Sturmian bounds for Li₂He₂H₄¹³⁺ as a piece of the diamond lattice

Nuclei 1–8, of charges 3, 1, 1, 2, 3, 1, 1, 2, are fixed at (0,2,1), (1,1,2), (1,3,0), (1,3,4), (2,0,1), (2,2,3), (3,1,0) and (3,1,4), in units of 0.8/√3. An electron in ℝ³, at distances r₁, …, r₈ from them, has H = −½Δ − 3/r₁ − 1/r₂ − 1/r₃ − 2/r₄ − 3/r₅ − 1/r₆ − 1/r₇ − 2/r₈ in atomic units. We enclose its ground energy E.

Bounds are rounded outwards (lower ones down, upper ones up), and the ratios Mv/v up for E's lower bound and down for its upper one. Gaps and percentages of −E come from the printed bounds.

The point group Cs makes the sites within {1,5}, {3,7} and {4,8} equivalent. The table gives the distances Rᵢⱼ, the potential of the other charges Zⱼ, and ⟨H⟩ (rounded up) in each nucleus's own 1s orbital. Distances, overlaps and matrices are shown rounded, but used unrounded.
site | to 1 | to 2 | to 3 | to 4 | to 5 | to 6 | to 7 | to 8 | Σ Zⱼ/Rᵢⱼ | 1s energy
1 | 0 | 0.8 | 0.8 | 1.53 | 1.31 | 1.31 | 1.53 | 2.01 | 8.51 | −12.9
2 | 0.8 | 0 | 1.31 | 1.31 | 0.8 | 0.8 | 1.31 | 1.31 | 13.3 | −9.88
3 | 0.8 | 1.31 | 0 | 1.85 | 1.53 | 1.53 | 1.31 | 2.26 | 9.86 | −8.32
4 | 1.53 | 1.31 | 1.85 | 0 | 2.01 | 0.8 | 2.26 | 1.31 | 7.98 | −9.77
6 | 1.31 | 0.8 | 1.53 | 0.8 | 1.31 | 0 | 1.53 | 0.8 | 12.1 | −9.44
Site 1 gives E ≤ −12.9, and merging all 14 units of charge gives E ≥ −98.

In the inner product of −½Δ + k²/2, k/rᵢ = Σₙ Pᵢₙ/n, where Pᵢₙ projects on the n² Sturmians of shell n about site i (hydrogen orbitals, all with exponent k). So H ≥ −k²/2 exactly when K = Σ ZᵢPᵢₙ/n is at most k (Birman–Schwinger). Past shell N, replacing 1/n by 1/(N+1) raises K and gives a lower bound on E, while replacing it by 0 gives an upper bound. As Σₙ Pᵢₙ = 1, either leaves a finite matrix.

For N = 1, K ≤ 7 + ½Σ ZᵢPᵢ₁, and that sum's nonzero eigenvalues are those of Mᵢⱼ = S(Rᵢⱼ)Zⱼ, with the overlap S(R) = (1+kR)e^(−kR). For a positive v, the top one lies between the least and greatest (Mv)ᵢ/vᵢ (Collatz–Wielandt). At k = 8.6, S(0.8) = 0.0081 and the rest are under 0.0005. With v = 1 the greatest ratio is 3.017. So K ≤ 7 + 3.017/2 ≤ 8.6, and E ≥ −36.98.
For the upper bound, K ≥ Σ ZᵢPᵢ₁. At k = 3.4, S(0.8) = 0.245, S(1.31) = 0.064, S(1.53) = 0.034, S(1.85) = 0.014, S(2.01) = 0.0084 and S(2.26) = 0.0040. Here are M, with its columns summed over equivalent sites, and a v:
M | 1,5 | 2 | 3,7 | 4,8 | 6 | v | Mv/v
1 | 3.192 | 0.245 | 0.279 | 0.085 | 0.064 | 5 | 3.407
2 | 1.470 | 1 | 0.128 | 0.256 | 0.245 | 3 | 3.574
3 | 0.837 | 0.064 | 1.064 | 0.035 | 0.034 | 1 | 5.475
4 | 0.127 | 0.064 | 0.018 | 2.128 | 0.245 | 0 | –
6 | 0.384 | 0.245 | 0.068 | 0.980 | 1 | 1 | 3.725
So K reaches 3.407 ≥ 3.4, and E ≤ −5.78.

More shells, with k tuned, give these bounds in interval arithmetic. Only functions invariant under Cs are needed, as the ground state is positive.
N | functions | tail 14/(N+1) | lower | upper | gap/(−E) | time
1 | 5 | 7 | −36.2 | −5.9 | 218% | 20 ms
2 | 23 | 14/3 | −22.4 | −8.1 | 103% | 20 ms
3 | 62 | 7/2 | −17.2 | −10.4 | 49% | 20 ms
4 | 130 | 14/5 | −15.2 | −12.2 | 22% | 40 ms
6 | 385 | 2 | −14.24 | −13.59 | 4.7% | 0.1 s
8 | 852 | 14/9 | −14.08 | −13.81 | 1.9% | 0.6 s
10 | 1595 | 14/11 | −14.03 | −13.89 | 1.0% | 2.9 s
From N = 6 to 10 the gap falls like N^−3.0. The upper bound passes site 1's −12.9 by N = 6. An uncertified Ritz calculation in 416 Gaussians gives −13.97.

A cut only misprices the weight beyond it. Here, uncertified, are the N = 10 trial state's weights ⟨Pᵢₙ⟩ in percent, the Gaussians' ⟨1/rᵢ⟩ = −∂E/∂Zᵢ, and the same derivative of the N = 2 lower bound.
site | n=1 | 2 | 3 | 4 | 5 | 6 | 7 | n>7 | ⟨1/rᵢ⟩ | at N=2
1 | 27.1 | 21.5 | 20.0 | 16.7 | 8.5 | 2.4 | 1.2 | 2.6 | 1.73 | 4.38
2 | 20.2 | 37.8 | 26.9 | 9.7 | 2.4 | 0.9 | 0.4 | 1.7 | 1.66 | 2.24
3 | 2.0 | 11.2 | 27.3 | 28.9 | 16.2 | 7.2 | 2.3 | 4.9 | 0.951 | 2.21
4 | 0.4 | 1.9 | 7.7 | 19.6 | 28.6 | 21.4 | 7.8 | 12.6 | 0.660 | 2.19
6 | 3.5 | 12.3 | 26.3 | 31.2 | 15.2 | 3.7 | 2.8 | 5.0 | 0.986 | 2.19
So ⟨−½Δ⟩ ≈ −13.97 + 6×1.73 + 1.66 + 2×0.951 + 4×0.660 + 0.986 ≈ 3.6. Cutting only some sites from 8 shells to 2 drops the lower bound from −14.08 to −16.57 for {4,8} (18% of −E), −15.24 for {1,5} (8.4%), −14.70 for {3,7} (4.5%), −14.39 for {6} (2.2%) and −14.18 for {2} (0.72%).

Changing the charge of {3,7}, at N = 8:
charge | E
0.25 | [−12.68, −12.44]
0.5 | [−13.14, −12.89]
0.75 | [−13.61, −13.35]
1 | [−14.08, −13.81]
1.25 | [−14.56, −14.28]
1.5 | [−15.06, −14.77]
E is concave in it, with slope −2⟨1/r₃⟩. So the chords from 1 to 0.25 and 1.5 prove 0.75 ≤ ⟨1/r₃⟩ ≤ 1.25.